A ladder of bounds on the lowest ¹Σ⁺, ³Σ⁺ and ³Π levels of He₄H₂⁸⁺ (line, R = 1.25 bohr)

Two electrons move in the continuum around fixed nuclei: He(1), He(2), He(3), He(4), H(1) and H(2) lie on a line in that order, with spacing R, where R = 1.25. In atomic units Ĥ = h₁ + h₂ + 1/r₁₂, with h = −∇²/2 − 2/r_He(1) − 2/r_He(2) − 2/r_He(3) − 2/r_He(4) − 1/r_H(1) − 1/r_H(2). Energies omit the nuclear repulsion, 1/1.25 + 2/1.25 + 3·4/1.25 + 2·2/2.5 + 2·4/2.5 + 2·2/3.75 + 4/3.75 + 2·2/5 + 2/6.25 ≈ 20.053. The point group is C∞v, of whose rotations about the z axis only multiples of 45° are used to sort the states. In each of the sectors ¹Σ⁺ (totally symmetric), ³Σ⁺ and ³Π (transforming like x), the levels are E₀ ≤ E₁ ≤ …, with each multiplet counted once. Enclose E₀.

Bounds are rounded outwards (lower ones and ρ down, upper ones up). Percentage gaps come from the printed numbers.

The simplest bound unites the centres. With the hydrogen-like g_A = −∇²/2 − 10/r_A, h = (1/5)g_He(1) + (1/5)g_He(2) + (1/5)g_He(3) + (1/5)g_He(4) + (1/10)g_H(1) + (1/10)g_H(2), so dropping the repulsion and filling each g's shells gives at least −100 for singlets (1s²) and −62.5 for triplets (1s 2s). The states of h below −2.28 are counted by the eigenvalues above 1 of its Birman–Schwinger kernel. Expanding that in 1710 Sturmians, with a bound on the rest, shows that eigenvalue number 25 is at most 0.998, so there are only 24: 10×σ + 5×π + 2×δ. Gaussian orbitals |i⟩ approximate those, and 2×σ + π more allow for correlation. Bounds on their residuals prove h ≥ Σ eᵢ|i⟩⟨i| − 2.28(1 − P), where P projects on all 28. These are the main ones used below, with their radius about the centre of charge, their mean inverse distance from each kind of centre (which shows where they sit) and their e:

orbital | √⟨r²⟩ | ⟨1/r_He(1)⟩ | ⟨1/r_He(2)⟩ | ⟨1/r_He(3)⟩ | ⟨1/r_He(4)⟩ | ⟨1/r_H(1)⟩ | ⟨1/r_H(2)⟩ | e
1σ | 1.08 | 0.52 | 1.21 | 1.65 | 0.82 | 0.39 | 0.26 | −6.955
2σ | 1.57 | 0.73 | 1.31 | 0.87 | 1.10 | 0.46 | 0.27 | −6.272
3σ | 1.73 | 0.80 | 0.71 | 1.07 | 1.27 | 0.59 | 0.32 | −5.519
4σ | 2.30 | 1.55 | 1.11 | 0.75 | 0.50 | 0.36 | 0.23 | −4.731
1π | 1.6 | 0.43 | 0.70 | 0.83 | 0.60 | 0.37 | 0.25 | −4.135
2π | 2.0 | 0.49 | 0.63 | 0.58 | 0.62 | 0.43 | 0.28 | −3.541
3π | 2.5 | 0.48 | 0.49 | 0.53 | 0.51 | 0.47 | 0.33 | −2.946

¹Σ⁺ has 12·13/2 (σ⊗σ) + 6·7/2 (π⊗π) + 2·3/2 (δ⊗δ) = 102 configurations. ³Σ⁺ has 12·11/2 (σ⊗σ) + 6·5/2 (π⊗π) + 2·1/2 (δ⊗δ) = 82 configurations. ³Π has 12·6 (σ⊗π) + 6·2 (π⊗δ) = 84 configurations. Without repulsion a configuration has its bare energy, the sum of its e. A state with an electron outside P is only known to lie above −6.955 − 2.28 = −9.235, a ceiling on every bound from these orbitals. Bazley's projection restores part of the repulsion: by Cauchy–Schwarz, 1/r₁₂ is at least the operator that is (Q r₁₂ Q)⁻¹ on a set Q of configurations and 0 elsewhere, so that replacement lowers every level.

Alone in Q, a configuration is lifted by 1/⟨r₁₂⟩, which is less than its true ⟨1/r₁₂⟩, while the others stay at their bare energies. The lowest few are:

sector | configuration | bare | ⟨r₁₂⟩ | bare + 1/⟨r₁₂⟩ | ⟨1/r₁₂⟩
¹Σ⁺ | (1σ)² | −6.955 − 6.955 = −13.910 | 1.271 | −13.12 | 1.08
¹Σ⁺ | 1σ 2σ | −6.955 − 6.272 = −13.227 | 1.224 | −12.41 | 1.11
¹Σ⁺ | (2σ)² | −6.272 − 6.272 = −12.544 | 1.834 | −12.00 | 0.871
¹Σ⁺ | 1σ 3σ | −6.955 − 5.519 = −12.474 | 1.724 | −11.89 | 0.953
³Σ⁺ | 1σ 2σ | −6.955 − 6.272 = −13.227 | 2.022 | −12.73 | 0.575
³Σ⁺ | 1σ 3σ | −6.955 − 5.519 = −12.474 | 1.894 | −11.95 | 0.612
³Σ⁺ | 2σ 3σ | −6.272 − 5.519 = −11.791 | 2.538 | −11.40 | 0.514
³Σ⁺ | 1σ 4σ | −6.955 − 4.731 = −11.686 | 2.088 | −11.21 | 0.586
³Π | 1σ 1π | −6.955 − 4.135 = −11.090 | 1.776 | −10.53 | 0.662
³Π | 1σ 2π | −6.955 − 3.541 = −10.496 | 2.109 | −10.02 | 0.561
³Π | 2σ 1π | −6.272 − 4.135 = −10.407 | 1.992 | −9.90 | 0.593
³Π | 1σ 3π | −6.955 − 2.946 = −9.901 | 2.520 | −9.50 | 0.487

With Q made of all configurations of the lowest orbitals (59 s in all), each sector's first two levels are bounded as follows:

orbitals | size of Q in ¹Σ⁺ | E₀ ≥ | E₁ ≥ | size of Q in ³Σ⁺ | E₀ ≥ | E₁ ≥ | size of Q in ³Π | E₀ ≥ | E₁ ≥
1 | 1 | −13.227 | −13.124 | 0 | −13.227 | −12.474 | 0 | −11.090 | −10.496
2 | 3 | −13.096 | −12.474 | 1 | −12.733 | −12.474 | 0 | −11.090 | −10.496
3 | 6 | −13.068 | −12.394 | 3 | −12.707 | −11.946 | 0 | −11.090 | −10.496
4 | 10 | −13.062 | −12.360 | 6 | −12.697 | −11.929 | 0 | −11.090 | −10.496
7 | 16 | −13.055 | −12.355 | 10 | −12.696 | −11.919 | 5 | −10.523 | −10.496
12 | 27 | −13.044 | −12.344 | 18 | −12.694 | −11.917 | 18 | −10.500 | −10.029
18 | 47 | −13.040 | −12.335 | 34 | −12.692 | −11.911 | 36 | −10.490 | −10.028
24 | 73 | −13.038 | −12.330 | 56 | −12.690 | −11.908 | 60 | −10.488 | −10.018
25 | 84 | −13.034 | −12.329 | 66 | −12.689 | −11.906 | 65 | −10.487 | −10.018
28 | 102 | −13.028 | −12.320 | 82 | −12.688 | −11.905 | 84 | −10.486 | −10.013

For a normalized ψ of K symmetrized correlated Gaussians, λ = ⟨Ĥ⟩ is an upper bound and r = (Ĥ − λ)ψ is the residual. If λ < ρ ≤ E₁, then (Ĥ − E₀)(Ĥ − ρ) ≥ 0, which gives Temple's E₀ ≥ λ − ‖r‖²/(ρ − λ). Even with half its kinetic energy, h is certified to stay above −10.9. So with T the electrons' kinetic energy and any s > 0, Ĥ + c ≥ (T + s)/2 for c = 21.8 + s/2. Dividing the product by Ĥ + c discounts the residual's short wavelengths, and gives the weighted bound E₀ ≥ λ − μ(ρ + c)/(ρ − λ) for a certified μ ≥ 2⟨r|(T + s)⁻¹|r⟩. Both norms are rounded up far enough to cover the rounding of λ.

¹Σ⁺ has ρ = −12.32, s = 5 and c = 24.3:

K | λ | ‖r‖² | μ | Temple's bound | weighted bound | seconds
4 | −12.577 | 10.3 | 0.391 | −52.7 | −30.804 | 0.2
8 | −12.754 | 8.91 | 0.228 | −33.3 | −19.048 | 0.5
16 | −12.863 | 6.68 | 0.104 | −25.2 | −15.158 | 1
32 | −12.906 | 4.42 | 0.0311 | −20.45 | −13.542 | 1.9
64 | −12.919 | 2.38 | 0.00677 | −16.90 | −13.055 | 5.7
128 | −12.9217 | 1.16 | 0.00101 | −14.85 | −12.9419 | 16
256 | −12.92208 | 0.427 | 0.000106 | −13.632 | −12.92419 | 59

In the last row ρ − λ = 0.60208, so the weighted bound subtracts 0.000106·11.98/0.60208 ≤ 0.00211.

³Σ⁺ has ρ = −11.905, s = 5 and c = 24.3:

K | λ | ‖r‖² | μ | Temple's bound | weighted bound | seconds
4 | −12.263 | 10.9 | 0.381 | −42.8 | −25.455 | 0.2
8 | −12.457 | 9.69 | 0.234 | −30.1 | −17.712 | 0.4
16 | −12.560 | 7.09 | 0.0905 | −23.4 | −14.273 | 0.9
32 | −12.599 | 4.66 | 0.0264 | −19.32 | −13.071 | 1.8
64 | −12.6101 | 2.21 | 0.00487 | −15.75 | −12.6958 | 4.7
128 | −12.6120 | 1.04 | 0.000753 | −14.09 | −12.6253 | 15
256 | −12.61231 | 0.412 | 8.18×10⁻⁵ | −13.195 | −12.61375 | 60

In the last row ρ − λ = 0.70731, so the weighted bound subtracts 8.18×10⁻⁵·12.395/0.70731 ≤ 0.00144.

³Π has ρ = −10.013, s = 5 and c = 24.3 (its Gaussians also reach ³Φ, which Bazley's bound puts above −9.235):

K | λ | ‖r‖² | μ | Temple's bound | weighted bound | seconds
4 | −10.212 | 5.58 | 0.243 | −38.3 | −27.658 | 0.4
8 | −10.329 | 4.53 | 0.107 | −24.7 | −15.167 | 0.8
16 | −10.394 | 3.36 | 0.0493 | −19.22 | −12.243 | 1.7
32 | −10.416 | 2.16 | 0.0154 | −15.78 | −10.962 | 3.7
64 | −10.423 | 1.10 | 0.00389 | −13.11 | −10.559 | 9.4
128 | −10.4252 | 0.655 | 0.000846 | −12.02 | −10.4546 | 32
256 | −10.42554 | 0.226 | 0.000183 | −10.974 | −10.43188 | 110

In the last row ρ − λ = 0.41254, so the weighted bound subtracts 0.000183·14.287/0.41254 ≤ 0.00634.

Here are the lower bounds together. In brackets is each one's gap to the best upper bound, relative to the ionization energy (the ion's ground energy, from a separate trial function, less this level's upper bound: −6.921 + 12.922 = 6.001 for ¹Σ⁺, −6.921 + 12.612 = 5.691 for ³Σ⁺, −6.921 + 10.425 = 3.504 for ³Π).

method | ¹Σ⁺ | ³Σ⁺ | ³Π
united centres | −100 (1451%) | −62.5 (877%) | −62.5 (1486%)
bare | −13.910 (16%) | −13.227 (11%) | −11.090 (19%)
Bazley, one configuration | −13.227 (5.1%) | −12.733 (2.1%) | −10.527 (2.9%)
Bazley, 28 orbitals | −13.028 (1.8%) | −12.688 (1.3%) | −10.486 (1.7%)
Temple | −13.632 (12%) | −13.195 (10%) | −10.974 (16%)
weighted | −12.92419 (0.035%) | −12.61375 (0.025%) | −10.43188 (0.18%)
E₀ ∈ | [−12.92419, −12.92208] | [−12.61375, −12.61231] | [−10.43188, −10.42554]

³Σ⁺ − ¹Σ⁺ is in [0.30833, 0.31188], and the first row whose bound on ³Σ⁺ proves that order is "Bazley, one configuration". ³Π − ¹Σ⁺ is in [2.49020, 2.49865], and the first row whose bound on ³Π proves that order is "bare". Adding at least 20.053 for the centres puts ¹Σ⁺ above 7.128, at least 11.128 above separated ground-state He⁺ + He⁺ + He²⁺ + He²⁺ + H⁺ + H⁺ (−2 − 2 = −4). Adding at least 20.053 for the centres puts ³Σ⁺ above 7.439, at least 11.439 above separated ground-state He⁺ + He⁺ + He²⁺ + He²⁺ + H⁺ + H⁺. The lowest triplet is ³Σ⁺, as the same methods give ³Π ≥ −10.43188, ³Δ ≥ −9.344 and at least −9.235 in every other sector. The last trial functions have these means, which are not bounds (Σ runs over the electrons, and equivalent centres are averaged):

state | kinetic energy | r₁₂ | 1/r₁₂ | Σ1/r_He(1) | Σ1/r_He(2) | Σ1/r_He(3) | Σ1/r_He(4) | Σ1/r_H(1) | Σ1/r_H(2)
¹Σ⁺ | 3.955 | 1.69 | 0.776 | 1.137 | 2.413 | 2.803 | 1.800 | 0.823 | 0.525
³Σ⁺ | 4.460 | 2.22 | 0.517 | 1.301 | 2.438 | 2.307 | 2.034 | 0.887 | 0.542
³Π | 3.435 | 1.99 | 0.589 | 0.965 | 1.871 | 2.311 | 1.434 | 0.772 | 0.516